A ring of 19 squares around 1/3 of a flux quantum

A B C D E F
G ○ ○ ○ H I
J K L ○ M ·
N O P Q R S

A flux f = 1/3 threads the hole ○, and the lettered unit squares are field-free, with Neumann walls. Bound the lowest eigenvalue λ₁ of the continuum magnetic Laplacian.

Bounds, including those on the difference between two levels, are rounded outwards (lower ones down, upper ones up). Gaps and that difference come from the printed bounds.

For an upper bound, let ψ have constant modulus, and let its phase change only across the strips from the hole to the outside: B, C, D, G, M and Q of length 1; HI, KO and LP of length 2; JKL of length 3. They cross at right angles in K and L, and add like resistors, to Σ1/length = 47/6, so λ₁ ≤ (2π/3)²/(19×47/6) ≤ 0.0295.

From below, split ψ into its means on the squares and a remainder, which costs at least π². That gives 1/λ₁ ≤ 1/a + 1/π², where a is the lowest level of the squares' graph Laplacian, with the phase 2π/3 on PQ. Less 0.0186, that matrix has these Gaussian pivots:

square | neighbours | diagonal | pivot
A | B G | 1.9814 | 1.981
B | A C | 1.9814 | 1.477
C | B D | 1.9814 | 1.304
D | C E | 1.9814 | 1.215
E | D F H | 2.9814 | 2.158
F | E I | 1.9814 | 1.518
G | A J | 1.9814 | 1.130
H | E I M | 2.9814 | 2.362
I | F H | 1.9814 | 0.589
J | G K N | 2.9814 | 2.065
K | J L O | 2.9814 | 2.497
L | K P | 1.9814 | 1.581
M | H R | 1.9814 | 1.017
N | J O | 1.9814 | 1.370
O | K N P | 2.9814 | 1.343
P | L O Q | 2.9814 | 0.945
Q | P R | 1.9814 | 0.923
R | M Q S | 2.9814 | 1.020
S | R | 0.9814 | 0.0012

All 19 are positive, so a > 0.0186 and λ₁ ≥ 0.0185. On Crouzeix–Raviart triangles of diameter h:

h | edges | Liu's bound | linear Ritz | gap/Ritz | time
1 | 130 | 0.0201 | 0.0243 | 17% | 20 ms
1/2 | 488 | 0.0212 | 0.0229 | 7.4% | 40 ms
1/4 | 1888 | 0.02166 | 0.02231 | 2.9% | 60 ms
1/8 | 7424 | 0.02184 | 0.02210 | 1.2% | 0.2 s

Given Liu's bound on a higher level, Lehmann–Goerisch with quartic elements encloses two.

f | graph bound | given | λ₁ | λ₂ | strips' bound
1/12 | 0.00117 | λ₃ ≥ 0.258 | 0.001399 to 0.001400 | 0.1483 to 0.1484 | π²/5358 ≤ 0.00185
1/6 | 0.00472 | λ₃ ≥ 0.282 | 0.005581 to 0.005582 | 0.1300 to 0.1301 | 2π²/2679 ≤ 0.00737
1/4 | 0.0104 | λ₃ ≥ 0.311 | 0.01248 to 0.01249 | 0.1090 to 0.1091 | 3π²/1786 ≤ 0.0166
1/3 | 0.0185 | λ₃ ≥ 0.342 | 0.02196 to 0.02198 | 0.08840 to 0.08841 | 8π²/2679 ≤ 0.0295
5/12 | 0.0285 | λ₃ ≥ 0.375 | 0.03350 to 0.03351 | 0.06990 to 0.06991 | 25π²/5358 ≤ 0.0461
1/2 | 0.0363 | λ₃ ≥ 0.401 | 0.04225 to 0.04226 | 0.05879 to 0.05880 | 6π²/893 ≤ 0.0664

At f = 1/2 they avoid crossing by 0.0165 to 0.0166, and the lower quartic state has these probabilities, in percent and uncertified:

1.6 0.4 0.1 1.3 3.2 4.1
3.5   ○   ○   ○ 4.6 4.6
6.1 7.3 8.2   ○ 6.6   ·
7.3 7.8 8.4 8.4 8.1 8.4